Handy–Bessis bounds for the potential 2/r + r − r² inside a hard wall at r = 3 (three dimensions, ℓ = 1)

A particle in three dimensions has H = p² + V(r) inside a hard wall at r = 3, with V = 2/r + r − r² and ħ = 2m = 1. Its angular momentum is ℓ = 1. Bound the lowest level of this sector, E₀.

Bounds, including derived ones, are rounded outwards (lower ones down, upper ones up). Widths and widening factors come from the printed numbers.

The reduced radial function u obeys −u″ + Uu = Eu, with U = 2r⁻² + 2r⁻¹ + r − r², and vanishes at the origin like r². The lowest state has no node, so μₜ = ∫rᵗ Gu dr, with G = r², are the moments of a positive measure. For a test function Gh, (H − E)Gh = GR with
  R = −h″ − 4r⁻¹h′ + (−r² + r + 2r⁻¹ − E)h.
At E = E₀, ∫GRu dr = −σh(3), where σ = r² |u′| at r = 3. Taking h = rᵗ gives
  −μₜ₊₂ + μₜ₊₁ − Eμₜ + 2μₜ₋₁ − t(t + 3)μₜ₋₂ + σ·3ᵗ = 0
With μ₀ = 1, in terms of E, μ₁, μ₋₁ and μ₂,
  σ = E − μ₁ − 2μ₋₁ + μ₂
  μ₃ = 2 + 3E − 3μ₁ − Eμ₁ − 10μ₋₁ + 4μ₂
  μ₄ = −8 + 12E − 10μ₁ − Eμ₁ − 28μ₋₁ + 13μ₂ − Eμ₂
  μ₅ = −8 + 37E − 3E² − 55μ₁ + 2Eμ₁ + E²μ₁ − 82μ₋₁ + 10Eμ₋₁ + 42μ₂ − 5Eμ₂

Their Hankel matrix must be positive, also when weighted by 3r⁻¹ − 1. For instance,
  μ₁μ₃ − μ₂² = 2μ₁ + 3Eμ₁ − 3μ₁² − Eμ₁² + 4μ₁μ₂ − 10μ₁μ₋₁ − μ₂² ≥ 0
Where that fails, some h has R > 0 and is not negative at a wall, which the integral above forbids at E₀. At E = 0.4,
  h = −r² + 9.1
  h′ = −2r
  h″ = −2
  R = r⁴ − r³ − 8.7r² + 7.1r + 6.36 + 18.2r⁻¹
R is positive for 0 < r < 3, with minimum 0.22 at r ≈ 2.40. As h > 0 too, the local energy E + R/h exceeds E, and E₀ > 0.4 (Barta).
At E = 1.2,
  h = r⁴ − 8r³ + 21r² − 23r + 15.01
  h′ = 4r³ − 24r² + 42r − 23
  h″ = 12r² − 48r + 42
  R = −r⁶ + 9r⁵ − 30.2r⁴ + 55.6r³ − 107.21r² + 228.61r − 274.012 + 122.02r⁻¹
R is positive for 0 < r < 3, with minimum 0.086 at r ≈ 2.51. Also h > 0, so E₀ > 1.2.
At E = 1.8,
  h = −r⁴ + 6.6r³ − 10r² − 4r + 4.83
  h′ = −4r³ + 19.8r² − 20r − 4
  h″ = −12r² + 39.6r − 20
  R = r⁶ − 7.6r⁵ + 18.4r⁴ − 19.88r³ + 50.37r² − 126.77r + 83.306 + 25.66r⁻¹
R is positive for 0 < r < 3, with minimum 0.077 at r ≈ 1.89. Here h(3) = 0.03, and h changes sign at r ≈ 0.613 and just inside the wall. Kept only where h < 0, so that hR < 0, the test function is a trial state of energy below E, so E₀ < 1.8.
At E = 1.41,
  h = r⁶ − 30r⁵ + 190r⁴ − 473.8r³ + 632r² − 540.5r − 102.87
  h′ = 6r⁵ − 150r⁴ + 760r³ − 1421.4r² + 1264r − 540.5
  h″ = 30r⁴ − 600r³ + 2280r² − 2842.8r + 1264
  R = −r⁸ + 31r⁷ − 221.41r⁶ + 708.1r⁵ − 1487.7r⁴ + 3420.558r³ − 7596.35r² + 10451.635r − 7255.9533 + 1956.26r⁻¹
R is positive for 0 < r < 3, with minimum 0.11 at r ≈ 1.81. Here h(3) = 0.03, and h changes sign just inside the wall, so E₀ < 1.41.
The table has the best bounds found as more moments are used, each with an exactly checked h. Diagonalization guides the search for E. The interval's width is relative to the first excitation energy in this sector, E₁ − E₀ ≈ 5.32.

moments up to | matrix size | E₀ | width | seconds
r² | 2 | ≥ −5.4 | — | 0.03
r⁴ | 3 | ≥ 0.6 | — | 0.04
r⁶ | 4 | [1.26, 1.71] | 0.085 | 0.06
r⁸ | 5 | [1.33, 1.405] | 0.014 | 0.06
r¹⁰ | 6 | [1.3799, 1.3814] | 2.8×10⁻⁴ | 0.07
r¹² | 7 | [1.38054, 1.38092] | 7.1×10⁻⁵ | 0.08
r¹⁴ | 8 | [1.380668, 1.3806774] | 1.8×10⁻⁶ | 0.1
r¹⁶ | 9 | [1.38067358, 1.38067434] | 1.4×10⁻⁷ | 0.1

With moments up to r⁶: leaving out the matrix weighted by 3r⁻¹ − 1 widens the interval to [0.7, 1.71], by a factor of 2.2.

E₀ is concave in the coefficient of r² in V, with slope ⟨r²⟩. The same method gives E₀ ≥ 0.9379238 at −1.1 and E₀ ≥ 1.8142371 at −0.9. The chords to E₀ ≤ 1.38067434 at −1 put ⟨r²⟩ in [4.335, 4.428], and diagonalization gives 4.382.

Let E* be the lowest level for ℓ = 2. With test functions r³ h, and now μₜ = ∫rᵗ r³ u dr and σ = r³ |u′| at r = 3,
  R = −h″ − 6r⁻¹h′ + (−r² + r + 2r⁻¹ − E)h
  −μₜ₊₂ + μₜ₊₁ − Eμₜ + 2μₜ₋₁ − t(t + 5)μₜ₋₂ + σ·3ᵗ = 0
  σ = E − μ₁ − 2μ₋₁ + μ₂
  μ₃ = 2 + 3E − 3μ₁ − Eμ₁ − 12μ₋₁ + 4μ₂
  μ₄ = −12 + 12E − 10μ₁ − Eμ₁ − 30μ₋₁ + 13μ₂ − Eμ₂
At E = 2.3,
  h = r⁴ − 7r³ + 14.8r² − 13.8r + 16.22
  h′ = 4r³ − 21r² + 29.6r − 13.8
  h″ = 12r² − 42r + 29.6
  R = −r⁶ + 8r⁵ − 24.1r⁴ + 46.7r³ − 114.06r² + 245.56r − 272.106 + 115.24r⁻¹
R is positive for 0 < r < 3, with minimum 0.052 at r ≈ 2.26. Also h > 0, so E* > 2.3.
At E = 2.55,
  h = −r⁴ + 5.6r³ − 4.5r² − 9.3r − 1.79
  h′ = −4r³ + 16.8r² − 9r − 9.3
  h″ = −12r² + 33.6r − 9
  R = r⁶ − 6.6r⁵ + 12.65r⁴ − 11.48r³ + 51.165r² − 121.475r + 48.9645 + 52.22r⁻¹
R is positive for 0 < r < 3, with minimum 0.019 at r ≈ 2.71. Here h(3) = 0.01, and h changes sign just inside the wall, so E* < 2.55.
Moments up to r¹⁶ put E* in [2.43607937, 2.43607943], and E* − E₀ in [1.05540503, 1.05540585].